Moment hierarchy for the spin-1/2 anisotropic XY model on a partly bond-decorated prismatic pentagonal lattice, J = (1, −0.5, 1), η = 0.25

Spins 1/2 with Pauli matrices X, Y, Z sit on the infinite prismatic pentagonal lattice with an extra site on each bond of one kind. Its 2D cell has five sites (A, B1, B2, C1, C2), and C2(1,0) is C2 shifted by (1,0) cells. Each cell's seven bonds form three symmetry classes:
class 1, J₁ = 1: B1–C1, B1–C2, B2–C1, B2–C2(1,0) (making chains)
class 2, J₂ = −0.5: A–B1, A–B2(0,−1) (original bonds, making three-site paths)
class 3, J₃ = 1: A–A(1,0) (original bonds, making chains)
H = Σ J (XᵢXⱼ + η YᵢYⱼ) counts each bond once, with η = 0.25. Bound the ground-state energy per site, e.

Bounds and proved ranges are rounded outwards (lower ends down, upper ends up). Gaps and percentages come from the printed numbers.

Let x₁, x₂, x₃ be the means of ⟨XX⟩ over each class and y₁, y₂, y₃ those of ⟨YY⟩ over each class. Then e = 0.8 x₁ − 0.2 x₂ + 0.2 x₃ + 0.2 y₁ − 0.05 y₂ + 0.05 y₃. Squares give a first bound. Products are symmetrized, so that anticommuting strings cancel, and a string outside H is bounded by ±1.
Call A site 0 and B1, B2(0,−1), A(1,0), A(−1,0) sites 1 to 4, with T₁ = X₀X₁+X₀X₂, T₂ = X₀X₃+X₀X₄, T₃ = Y₀Y₁+Y₀Y₂ and T₄ = Y₀Y₃+Y₀Y₄. For V = 2.6 − 0.2 T₁ + T₂ − 0.1 T₃ + 0.2 T₄,
  0 ≤ V² = 6.76 − 1.04 T₁ + 5.2 T₂ − 0.52 T₃ + 1.04 T₄ + 0.04 T₁² − 0.4 T₁T₂ + 0.04 T₁T₃ − 0.08 T₁T₄ + T₂² − 0.2 T₂T₃ + 0.4 T₂T₄ + 0.01 T₃² − 0.04 T₃T₄ + 0.04 T₄².
On average T₁ = 2x₂, T₂ = 2x₃, T₃ = 2y₂, T₄ = 2y₃, T₁² ≤ 4, T₁T₂ ≥ −4, T₁T₃ ≤ 2, T₁T₄ = 0, T₂² ≤ 4, T₂T₃ = 0, T₂T₄ ≤ 2, T₃² ≤ 4, T₃T₄ ≥ −4 and T₄² ≤ 4, so −2.08 x₂ + 10.4 x₃ − 1.04 y₂ + 2.08 y₃ ≥ −13.76.
Call B1 site 0 and C1, C2, A sites 1 to 3, with T₁ = X₀X₁+X₀X₂, T₂ = X₀X₃, T₃ = Y₀Y₁+Y₀Y₂ and T₄ = Y₀Y₃. For V = 2.9 + T₁ − 0.7 T₂ + 0.3 T₃ − 0.1 T₄,
  0 ≤ V² = 8.41 + 5.8 T₁ − 4.06 T₂ + 1.74 T₃ − 0.58 T₄ + T₁² − 1.4 T₁T₂ + 0.6 T₁T₃ − 0.2 T₁T₄ + 0.49 T₂² − 0.42 T₂T₃ + 0.14 T₂T₄ + 0.09 T₃² − 0.06 T₃T₄ + 0.01 T₄².
On average T₁ = 2x₁, T₂ = x₂, T₃ = 2y₁, T₄ = y₂, T₁² ≤ 4, T₁T₂ ≥ −2, T₁T₃ ≤ 2, T₁T₄ = 0, T₂² = 1, T₂T₃ = 0, T₂T₄ ≤ 1, T₃² ≤ 4, T₃T₄ ≥ −2 and T₄² = 1, so 11.6 x₁ − 4.06 x₂ + 3.48 y₁ − 0.58 y₂ ≥ −17.53.
Call C1 site 0 and B1, B2 sites 1 to 2, with T₁ = X₀X₁+X₀X₂ and T₂ = Y₀Y₁+Y₀Y₂. For V = 2.2 + T₁ + 0.2 T₂,
  0 ≤ V² = 4.84 + 4.4 T₁ + 0.88 T₂ + T₁² + 0.4 T₁T₂ + 0.04 T₂².
On average T₁ = 2x₁, T₂ = 2y₁, T₁² ≤ 4, T₁T₂ ≤ 2 and T₂² ≤ 4, so 8.8 x₁ + 1.76 y₁ ≥ −9.8.
Multiplying by 1/52, 0.03941 and 1/28 and adding gives e ≥ −1.30548 + R, with the remainder R = 0.02856 x₁ + 0.000005 x₂ − 0.000004 y₁ − 0.00715 y₂ + 0.01 y₃ (rounded away from zero). Since x₁ ≥ −1, x₂ ≥ −1, y₁ ≤ 1, y₂ ≤ 1 and y₃ ≥ −1, R ≥ −0.04572. So e ≥ −1.3512.

Any state bounds e from above. These repeat a unit along the given cell vectors, perhaps with commuting or disjoint gates on top, so that interval arithmetic can evaluate them on the infinite lattice.
optimized unit | repeated by | e ≤
ten unentangled spins | (2,0) (1,−1) | −1 + 10⁻⁶
ten spins with 14 commuting gates exp(−iθSᶻSᶻ), one a bond, in local axes | (2,0) (1,−1) | −1.0168
one 16-site and one 4-site cluster | (3,−1) (1,1) | −1.0151
one 10-site cluster joined by one 4-site and one 3-site gate | (2,0) (1,−1) | −1.0170

The matrix ⟨P†Q⟩ over any list of operators is positive semidefinite in every state. A ground state averaged over symmetries keeps its energy, so entries can be equated under translations and 4 point operations, and many vanish or coincide by spin symmetries and time reversal. Optimizing over the remaining entries, or moments, is a semidefinite program, whose dual certificate is verified in interval arithmetic. Lists are centred on A, B1 and C1, with 1 included, and reach is the sum of an operator's sites' distances from the centre, in bonds. For example, with A, B1, A(1,0), B2(0,−1) as sites 0 to 3, the matrix's real part includes
P \ Q | X₀ | X₁ | X₂ | iZ₀Y₂ | iZ₀Y₃
X₀ | 1 | x₂ | x₃ | y₃ | y₂
X₁ | x₂ | 1 | ⟨X₁X₂⟩ | 0 | 0
X₂ | x₃ | ⟨X₁X₂⟩ | 1 | −⟨Z₀Z₂⟩ | 0
iZ₀Y₂ | y₃ | 0 | −⟨Z₀Z₂⟩ | 1 | ⟨Y₂Y₃⟩
iZ₀Y₃ | y₂ | 0 | 0 | ⟨Y₂Y₃⟩ | 1

rung | operators added (how many at each centre) | moments | e ≥ | relative gap to −1.0170 | seconds
1 | X, Y, Z to reach 1 (15+12+9); H's own bond strings to reach 1 (8+6+4) | 27 | −1.2370 | 22% | <0.1
2 | X, Y, Z to reach 2 (45+27+21); H's own bond strings to reach 3 (28+16+12) | 200 | −1.1390 | 12% | 0.1
3 | other Pauli strings on bonds to reach 1 (28+21+14) | 230 | −1.0953 | 7.7% | 0.1
4 | products of spins two steps apart to reach 2 (144+72+45) | 860 | −1.0566 | 3.9% | 0.6
5 | three-spin products to reach 2 (162+81+27) | 860 | −1.0543 | 3.7% | 0.6
6 | H's own bond strings to reach 8 (128+86+68); other Pauli strings on bonds to reach 3 (98+56+42); three-spin products to reach 3 (432+216+135) | 3820 | −1.0236 | 0.65% | 18
Three-spin products live on connected triples.

Starting from rung 5's −1.0543, each group of operators is either dropped or extended by one shell, and the extensions' gains were used to choose rung 6:
operators | e ≥ if dropped | next reach (how many) | moments | e ≥ if extended
X, Y, Z | −1.0543 | 3 (99+63+45) | 1868 | −1.0487
H's own bond strings | −1.0555 | 5 (64+40+28) | 1604 | −1.0315
other Pauli strings on bonds | −1.0544 | 3 (98+56+42) | 1746 | −1.0483
products of spins two steps apart | −1.0568 | not run | – | –
three-spin products | −1.0566 | 3 (432+216+135) | 1746 | −1.0437
Dropping products of spins two steps apart costs most, 0.0025 or 6.7% of that rung's gap. Of the extensions that were run, that of H's own bond strings gains most, 0.0228 or 61% of that rung's gap. Adding other Pauli strings on bonds gained 0.0437 at first, but only 0.0001 of that is lost by dropping them now.

Rung 6 raises the −1.3512 worked out above to −1.0236, with a separate certificate that isn't printed. So −1.0236 ≤ e ≤ −1.0170, which is 0.0170 to 0.0236 below the unentangled state's −1. Diagonalizing 15 sites with periods (2,−1) (1,1) gives an uncertified −0.9633, which the upper bound rules out for the infinite lattice. Minimizing and maximizing a mean under rung 5 and e ≤ −1.0170 bounds it too.
symmetry-averaged mean | rung 6, uncertified | best trial state | proved range
x₁ | −0.955 | −0.981 | ≤ −0.784
x₂ | 0.105 | 0.009 | −0.047 to 0.624
x₃ | −0.940 | −0.984 | not run
y₁ | −0.188 | −0.134 | not run
y₂ | 0.052 | 0.023 | not run
y₃ | −0.206 | −0.122 | −0.673 to 0.347
XX on A–C1 (2 steps) | −0.084 | not run | −0.546 to 0.057
XX on A–B1(1,0) (2 steps) | −0.072 | not run | −0.569 to 0.139
XX on A–B2 (3 steps) | 0.025 | not run | −0.132 to 0.355
XX on A–C1(−1,0) (3 steps) | 0.019 | not run | not run
XX on A–B2(1,0) (4 steps) | −0.014 | not run | not run

At other values of η, rung 5 and a state with commuting gates, its repeating unit and angles chosen afresh for each row, give these bounds, beside some of the rung's uncertified means:
η | e ≥ | e ≤ | relative gap | y₁ | y₂ | y₃ | XX on A–C1
−0.35 | −1.0838 | −1.0324 | 5.0% | 0.32 | −0.10 | 0.29 | −0.23
−0.15 | −1.0331 | −1.0061 | 2.7% | 0.16 | −0.04 | 0.16 | −0.23
0.05 | −1.0211 | −1.0006 | 2.0% | −0.07 | 0.01 | −0.06 | −0.23
0.45 | −1.1202 | −1.0524 | 6.4% | −0.38 | 0.13 | −0.35 | −0.23
0.65 | −1.2142 | −1.1036 | 10% | −0.50 | 0.20 | −0.48 | −0.24
1.05 | −1.4717 | −1.2799 | 15% | −0.68 | 0.29 | −0.66 | −0.20